Weighted Anderson clusters for the spin-½ Heisenberg branched chain

Each cell n ∈ ℤ has spins aₙ, bₙ and cₙ of length ½ (ħ = 1), and

H = Σₙ [aₙ·cₙ + cₙ·aₙ₊₁ + 0.5 aₙ·bₙ].

Bound the ground-state energy per cell, e, by sharing each coupling among its copies in a finite cluster, equally and then optimally.

Gaps and percentage ranges come from the printed, rounded bounds, and the ranges are rounded outwards (lower ends down, upper ends up).

If the translates of K add up to H, then e is at least K's lowest level. All bounds are verified and rounded outwards. On the consecutive sites c₁, a₂, b₂, c₂ (written c₁…c₂), equal shares give

K = a₂·c₂ + c₁·a₂ + (1/2) a₂·b₂.

For total spin 1, with c₁ + a₂ and c₁ + a₂ + b₂ of lengths (0, ½), (1, ½) or (1, 3/2), the matrix is [[−3/4, 5√3/24, √6/6], [5√3/24, 1/6, −√2/6], [√6/6, −√2/6, −1/24]]. The sectors of K begin at −0.875 for total spin 0 (2 multiplets), −(3 + 4√2)/8 ≈ −1.0821 for 1 (3) and 0.625 for 2 (1). So e ≥ −1.083.

On c₁…a₃, equal shares give

K = a₂·c₂ + (1/2) (c₁·a₂ + c₂·a₃ + a₂·b₂).

The sectors of K begin at −1.099 for total spin ½ (5 multiplets), −0.849 for 3/2 (4) and 0.625 for 5/2 (1). The lowest is a root of 512λ³ + 576λ² − 8λ − 25. So e ≥ −1.099.

The lowest multiplet has ⟨c₁·a₂⟩ = −0.38 and ⟨c₂·a₃⟩ = −0.53. To first order, moving part of a positive coupling to a copy with a higher mean raises the level. Optimizing and rounding gives

K = a₂·c₂ + 0.8 c₁·a₂ + 0.2 c₂·a₃ + 0.5 a₂·b₂.

The sectors of K begin at −1.0754 for total spin ½, −0.962 for 3/2 and 0.625 for 5/2. So e ≥ −1.076.

Matrix-product states of bond dimension χ give e ≤ −0.978 (χ = 2), −0.993 (χ = 4) and −0.994 (χ = 8 to 48). For 13 of the 30 clusters tried, picked by their results, the table has the lower bound with equal shares, that level's total spin, and the bound with optimized shares. A gap is the distance to −0.994 as a fraction of |e| ≈ 0.994.

cluster | spins | states | equal shares | total spin | gap | optimized | gap | time
c₁…c₂ | 4 | 16 | −1.083 | 1 | 9.0% | −1.083 | 9.0% | 0.01 s
c₁…a₃ | 5 | 32 | −1.099 | ½ | 11% | −1.076 | 8.2% | 0.03 s
a₁…c₂ | 6 | 64 | −1.104 | 1 | 11% | −1.071 | 7.7% | 0.03 s
c₁…c₃ | 7 | 128 | −1.048 | 3/2 | 5.4% | −1.029 | 3.5% | 0.03 s
c₁…a₄ | 8 | 256 | −1.064 | 1 | 7.0% | −1.026 | 3.2% | 0.08 s
a₁…c₃ | 9 | 512 | −1.063 | 3/2 | 6.9% | −1.025 | 3.1% | 0.2 s
a₁…a₄ | 10 | 1024 | −1.093 | 1 | 10% | −1.023 | 2.9% | 0.2 s
b₁…b₄ | 10 | 1024 | −1.063 | degenerate | 6.9% | −1.025 | 3.1% | 0.2 s
c₁…c₄ | 10 | 1024 | −1.032 | 2 | 3.8% | −1.013 | 1.9% | 0.3 s
c₁…a₅ | 11 | 2048 | −1.048 | 3/2 | 5.4% | −1.012 | 1.8% | 0.3 s
a₁…c₄ | 12 | 4096 | −1.045 | 2 | 5.1% | −1.011 | 1.7% | 0.5 s
c₁…c₅ | 13 | 8192 | −1.023 | 5/2 | 2.9% | −1.006 | 1.2% | 2 s
c₁…a₆ | 14 | 16384 | −1.038 | 2 | 4.4% | −1.005 | 1.1% | 5 s

So −1.005 ≤ e ≤ −0.994. The lower bound comes from the row c₁…a₆, whose shares are listed below. Optimized, c₁…c₄ already beats the −1.023 of 13 spins with equal shares. The cluster b₁…b₄, which cuts a₁·c₁, a₁·b₁ on the left and a₄·c₄ on the right, leaves an optimized gap of 0.031, which is 1.6 times the 0.019 of c₁…c₄, which cuts a₁·c₁ on the left and c₄·a₅ on the right. On c₁…a₅ optimizing gains 0.036. With the rest kept equal, reweighting aₙ·cₙ and cₙ·aₙ₊₁ alone recovers 95% of the unrounded gain; aₙ·bₙ alone, 12% (separate gains need not add up).

On c₁…a₆, the rounded shares below, listed from left to right, prove e ≥ −1.005. At the optimum, some state of the lowest level gives all copies of a term one mean. The means are uncertified.

term | copies' means at equal shares | new shares | common mean at the optimum | trial state
aₙ·cₙ | −0.44, −0.49, −0.49, −0.35 | 0.17, 0.37, 0.34, 0.12 | −0.424 | −0.414
cₙ·aₙ₊₁ | −0.47, −0.34, −0.32, −0.35, −0.62 | 0.09, 0.31, 0.38, 0.2, 0.02 | −0.419 | −0.414
aₙ·bₙ | −0.30, −0.33, −0.35, −0.46 | 0.06, 0.18, 0.18, 0.08 | −0.324 | −0.331

The classical energy is −0.625, so fluctuations deepen it by 59.0 to 60.8%. Linear spin-wave theory gives −0.9746, above [−1.005, −0.994].

With coupling J on aₙ·bₙ, the cluster c₁…a₃ has these rounded best shares. The upper bounds use χ ≤ 16.

J | equal-share bound | shares of cₙ·aₙ₊₁ | e ≥ | e ≤
0.25 | −1.025 | 0.75, 0.25 | −1.021 | −0.924
0.75 | −1.211 | 1, 0 | −1.156 | −1.087
1 | −1.346 | 1, 0 | −1.25 | −1.199
1.5 | −1.656 | 1, 0 | −1.492 | −1.464